A ground-state bootstrap for a spin-½ chain with XXX, XZZ and YZY terms

Each site n ∈ ℤ has a spin ½, with Pauli matrices Xₙ, Yₙ, Zₙ, and

H = Σₙ [−XₙXₙ₊₁Xₙ₊₂ − 0.5 XₙZₙ₊₁Zₙ₊₂ + 1.5 YₙZₙ₊₁Yₙ₊₂].

Without a trial state, bound ⟨XₙXₙ₊₁Xₙ₊₂⟩ and the energy per site, e, in every translation-invariant ground state.

Bounds are rounded outwards (lower ones down, upper ones up). Widths and percentages come from the printed bounds.

A ground state is stationary and no local operator A can lower its energy, so ⟨[H, A]⟩ = 0 and ⟨A†[H, A]⟩ ≥ 0. Here

[H, Xₙ] = 2i(−0.5Xₙ₋₂Zₙ₋₁Yₙ − 1.5Yₙ₋₂Zₙ₋₁Zₙ − 0.5Xₙ₋₁YₙZₙ₊₁ + 1.5Yₙ₋₁YₙYₙ₊₁ − 1.5ZₙZₙ₊₁Yₙ₊₂),
[H, Yₙ] = 2i(−Xₙ₋₂Xₙ₋₁Zₙ + 0.5Xₙ₋₂Zₙ₋₁Xₙ + 0.5Xₙ₋₁XₙZₙ₊₁ − Xₙ₋₁ZₙXₙ₊₁ − 1.5Yₙ₋₁XₙYₙ₊₁ − ZₙXₙ₊₁Xₙ₊₂ − 0.5ZₙZₙ₊₁Zₙ₊₂),
[H, Zₙ] = 2i(Xₙ₋₂Xₙ₋₁Yₙ + 1.5Yₙ₋₂Zₙ₋₁Xₙ + Xₙ₋₁YₙXₙ₊₁ + 1.5XₙZₙ₊₁Yₙ₊₂ + YₙXₙ₊₁Xₙ₊₂ + 0.5YₙZₙ₊₁Zₙ₊₂).

A semidefinite program over locally translation-invariant density matrices on four spins gives only ⟨XₙXₙ₊₁Xₙ₊₂⟩ ≥ −1. Each line adds one equation, or the real part of one inequality, rescaled and with its strings translated to the origin. It was picked for its gain and brevity, from up to 12 violated ones tried at that step. Its value at the previous optimum and the program's new bound follow.
- A = Y₁: ⟨2X₁X₂X₃ + X₁Z₂Z₃ − Y₁Z₂Y₃⟩ ≥ 0 (was −2.00), and now ⟨XₙXₙ₊₁Xₙ₊₂⟩ ≥ −0.615.
- A = Y₁ + 2Y₂: ⟨26X₁X₂X₃ + 7X₁Z₂Z₃ − 15Y₁Z₂Y₃ + 4Z₁X₂Z₃ − 8Z₁Z₂X₃⟩ ≥ 0 (was −4.52), and now ⟨XₙXₙ₊₁Xₙ₊₂⟩ ≥ −0.556.
- A = Y₁X₂: ⟨2X₁Z₂ − 3Y₁Y₂ + 2Z₁X₃ + 2X₁X₂Z₃X₄ − X₁Z₂X₃X₄ + 3Y₁Z₂Z₃Y₄⟩ = 0 (was −1.01), and now ⟨XₙXₙ₊₁Xₙ₊₂⟩ ≥ −0.530.
- A = 3Y₂ − Y₁Z₂: ⟨6X₁Z₂ − 9Y₁Y₂ + 6Z₁X₃ + 58X₁X₂X₃ + 31X₁Z₂Z₃ − 30Y₁Z₂Y₃ − 6X₁X₂Z₃X₄ + 3X₁Z₂X₃X₄ − 9Y₁Z₂Z₃Y₄⟩ ≥ 0 (was −2.94), and now ⟨XₙXₙ₊₁Xₙ₊₂⟩ ≥ −0.510.

Starting afresh from e ≤ 2.002:
- A = X₁Z₂ − 3Z₁X₂: ⟨11X₁X₂X₃ + 4X₁Z₂Z₃ − 15Y₁Z₂Y₃ + 2Z₁Z₂X₃ + 3Y₁Z₂Y₄ + 3Y₁Z₃Y₄⟩ ≥ 0 (was −22.42), and now e ≤ 0.473.
- A = X₁Z₂ + Z₁X₂: ⟨5X₁X₂X₃ − 9Y₁Z₂Y₃ − 2Z₁Z₂X₃ − 3Y₁Z₂Y₄ − 3Y₁Z₃Y₄⟩ ≥ 0 (was −6.15), and now e ≤ 0.177.
- A = Y₁Z₂: ⟨4X₁X₂X₃ + 4X₁Z₂Z₃ − 3Y₁Z₂Y₃⟩ ≥ 0 (was −2.45), and now e ≤ 0.112.
The short conditions tried left ⟨XₙXₙ₊₁Xₙ₊₂⟩ ≤ 1 almost or wholly unchanged.

The state may be averaged over complex conjugation and over the Pauli strings that commute with H, which settles many equations. With the remaining ones that fit the window (for single strings A within it), and the inequalities of all A on k adjacent spins, the bounds are as follows. Widths are those of e, relative to the estimate |e| ≈ 1.64691 from the trial state below.

spins | k | equations | ⟨XₙXₙ₊₁Xₙ₊₂⟩ | e | width / |e| | time
3 | 1 | 1 | −0.708 to 1 | −2.168 to 0.001 | 132% | 0.06 s
4 | 2 | 5 | −0.498 to 1.000 | −1.986 to 0.001 | 121% | 0.1 s
5 | 3 | 22 | −0.033 to 0.954 | −1.830 to −0.627 | 73% | 2 s
6 | 3 | 92 | −0.004 to 0.915 | −1.830 to −0.639 | 72% | 20 s

A matrix-product state of bond dimension 32 has ⟨XₙXₙ₊₁Xₙ₊₂⟩ = 0.2542 and proves e ≤ −1.64691. On five spins:

conditions | ⟨XₙXₙ₊₁Xₙ₊₂⟩
equations only | −1 to 1
equations, k = 1 | −0.439 to 1
equations, k = 2 | −0.406 to 0.999
equations, k = 3 | −0.033 to 0.954
e ≤ −1.64691 only | 0.125 to 0.859
equations, k = 3, e ≤ −1.64691 | 0.147 to 0.709

The interval from commutators, of width 0.987, is 1.3 times wider than the one from the trial energy, of width 0.734. On five spins positivity alone gives e ≥ −1.830, and commutators add nothing to these digits. Without a trial state, the best bounds are −0.004 ≤ ⟨XₙXₙ₊₁Xₙ₊₂⟩ ≤ 0.915 and −1.830 ≤ e ≤ −0.639. They come from the first table's row for six spins. The programs' certificates are not printed.